Where are the electrons of Es²¹⁺?

The einsteinium ion Es²¹⁺ has 78 electrons and a fixed nucleus, with H = Σᵢ(−½∇ᵢ² − 99/rᵢ) + W (continuum, nonrelativistic, atomic units), where W sums 1/rᵢⱼ over 3003 pairs. Let n count the electrons within R of the nucleus. Bound ⟨n⟩ in an exact ground state, of energy E, for R = 0.02, 0.068, 0.18, 0.49 and 1.1 bohr.

Bounds are rounded outwards (lower ones down, upper ones up). The gap and percentages come from the printed numbers.

The Hartree–Fock determinant [Xe] 4f¹⁴ 5d¹⁰ ¹S gives E ≤ −30404. So for any number t, a lower bound L on H + tn gives, in the ground state, t⟨n⟩ ≥ L − E ≥ L + 30404. Smearing the 78 electrons to Gaussians of width s lowers their repulsion, and their difference from a screening charge (charges q shaped like exp(−r²/a²)) has a positive Coulomb energy. Dropping that square gives Onsager's inequality W ≥ Σᵢu(rᵢ) − D, with u(r) = maxₛ[Σq erf(r/√(a² + s²))/r − 1/(√(2π)s)] and D = ΣΣqq′/√(π(a² + a′²)). That leaves independent electrons, whose lowest levels we add up. At t = 0, (q, a) = (3.3, 0.02), (13.3, 0.07), (33.3, 0.21), (27.9, 0.52) gives D ≤ 10321.85 (the unrounded sum of self-energies near 217, 1008, 2107, 597 and cross terms near 680, 588, 200, 2258, 798, 1869). At a few radii, with one term for each Gaussian and the smeared electron's self-energy last, adding the terms as rounded:

r | best s | u(r) | screened charge 99 − ru
0.01 | 0.011 | 153 + 210 + 179 + 61 − 36 = 567 | 93.3
0.03 | 0.016 | 99 + 197 + 177 + 60 − 25 = 508 | 83.8
0.1 | 0.035 | 33.0 + 123.6 + 164.3 + 59.7 − 11.4 = 369.2 | 62.1
0.3 | 0.082 | 11.0 + 44.3 + 104.4 + 53.9 − 4.9 = 208.7 | 36.4
1 | 0.33 | 3.30 + 13.30 + 33.29 + 27.30 − 1.21 = 75.98 | 23.0

Lower bounds on the filled levels of −½∇² − 99/r + u are 1s² −4349.25, 2s² −786.00, 2p⁶ −764.77, 3s² −218.56, 3p⁶ −207.64, 3d¹⁰ −186.68, 4s² −71.27, 4p⁶ −65.98, 4d¹⁰ −55.93, 4f¹⁴ −41.93, 5s² −28.96, 5p⁶ −26.68, 5d¹⁰ −22.51, so E ≥ −20536.72 − 10321.85 ≥ −30859. That gap, 455 or 1.5% of the upper bound's size, gets divided by t, so t can't be small, while a large t distorts the atom.

The term tn is a barrier of radius R for t > 0, which bounds the count from below, and a well for t < 0, which bounds it from above. The screening is refitted each time. The table has the best t tried from a round series, and, if that gives information, a smaller and a larger one.

R | t | L | count
0.02 | 1000 | −28965 | ≥ 1.4
0.02 | 2000 | −27265 | ≥ 1.5
0.02 | 5000 | −23615 | ≥ 1.3
0.02 | −1000 | −32960 | ≤ 2.6
0.02 | −2000 | −35303 | ≤ 2.5
0.02 | −5000 | −44574 | ≤ 2.9
0.068 | 200 | −28942 | ≥ 7.3
0.068 | 500 | −26428 | ≥ 7.9
0.068 | 1000 | −23453 | ≥ 6.9
0.068 | −150 | −32429 | ≤ 13.5
0.068 | −300 | −34127 | ≤ 12.5
0.068 | −700 | −39402 | ≤ 12.9
0.18 | 70 | −28931 | ≥ 21.0
0.18 | 150 | −26934 | ≥ 23.1
0.18 | 300 | −24122 | ≥ 20.9
0.18 | −70 | −32985 | ≤ 36.9
0.18 | −150 | −35740 | ≤ 35.6
0.18 | −300 | −41816 | ≤ 38.1
0.49 | 20 | −29671 | ≥ 36.6
0.49 | 50 | −28051 | ≥ 47.0
0.49 | 100 | −25973 | ≥ 44.3
0.49 | −30 | −32742 | ≤ 77.94
0.49 | −70 | −35513 | ≤ 73.0
0.49 | −150 | −41596 | ≤ 74.7
1.1 | 20 | −29375 | ≥ 51.4
1.1 | 50 | −27528 | ≥ 57.5
1.1 | 100 | −25038 | ≥ 53.6
1.1 | −700 | −85444 | ≤ 78.7 (no information)

For the barrier of height 500 and radius 0.068, (q, a) = (2.8, 0.02), (12.5, 0.082), (35.2, 0.22), (27.2, 0.56) gives D ≤ 9403.30 and, per electron, the lower bounds 1s² −3913.55, 2s² −571.19, 2p⁶ −485.75, 3s² −179.66, 3d¹⁰ −172.70, 3p⁶ −163.17, 4s² −62.58, 4p⁶ −56.91, 4d¹⁰ −52.79, 4f¹⁴ −47.24, 5s² −26.71, 5p⁶ −24.44, 5d¹⁰ −21.88, so H + tn ≥ −17024.06 − 9403.30 ≥ −26428. Hence ⟨n⟩ ≥ (−26428 + 30404)/500 ≥ 7.9.

For the well of depth 300 and radius 0.068, (q, a) = (2.8, 0.018), (14.6, 0.062), (31.1, 0.2), (29.2, 0.49) gives D ≤ 10917.84 and, per electron, the lower bounds 1s² −4612.61, 2p⁶ −979.94, 2s² −963.29, 3s² −234.78, 3p⁶ −222.12, 3d¹⁰ −216.72, 4s² −74.43, 4p⁶ −68.78, 4d¹⁰ −62.96, 4f¹⁴ −39.30, 5s² −29.73, 5p⁶ −27.36, 5d¹⁰ −24.25, so H + tn ≥ −23208.38 − 10917.84 ≥ −34127. Hence ⟨n⟩ ≤ (−34127 + 30404)/(−300) ≤ 12.5.

Taking the best rows, and that the count lies between 0 and 78:

R | subshells with ⟨r⟩ < R | determinant's count | certified count | enclosed charge 99 − ⟨n⟩
0.02 | 1s | 2.0 | 1.5 to 2.5 | 96.5 to 97.5
0.068 | 1s 2s 2p | 10.0 | 7.9 to 12.5 | 86.5 to 91.1
0.18 | 1s 2s 2p 3s 3p 3d | 28.4 | 23.1 to 35.6 | 63.4 to 75.9
0.49 | 1s 2s 2p 3s 3p 3d 4s 4p 4d 4f | 60.2 | 47.0 to 73.0 | 26.0 to 52.0
1.1 | 1s 2s 2p 3s 3p 3d 4s 4p 4d 4f 5s 5p 5d | 77.3 | 57.5 to 78.0 | 21.0 to 41.5

The intervals span 50%, 46%, 44%, 43% and 27% of the determinant's counts. On average at most 20.5 electrons lie beyond 1.1 bohr.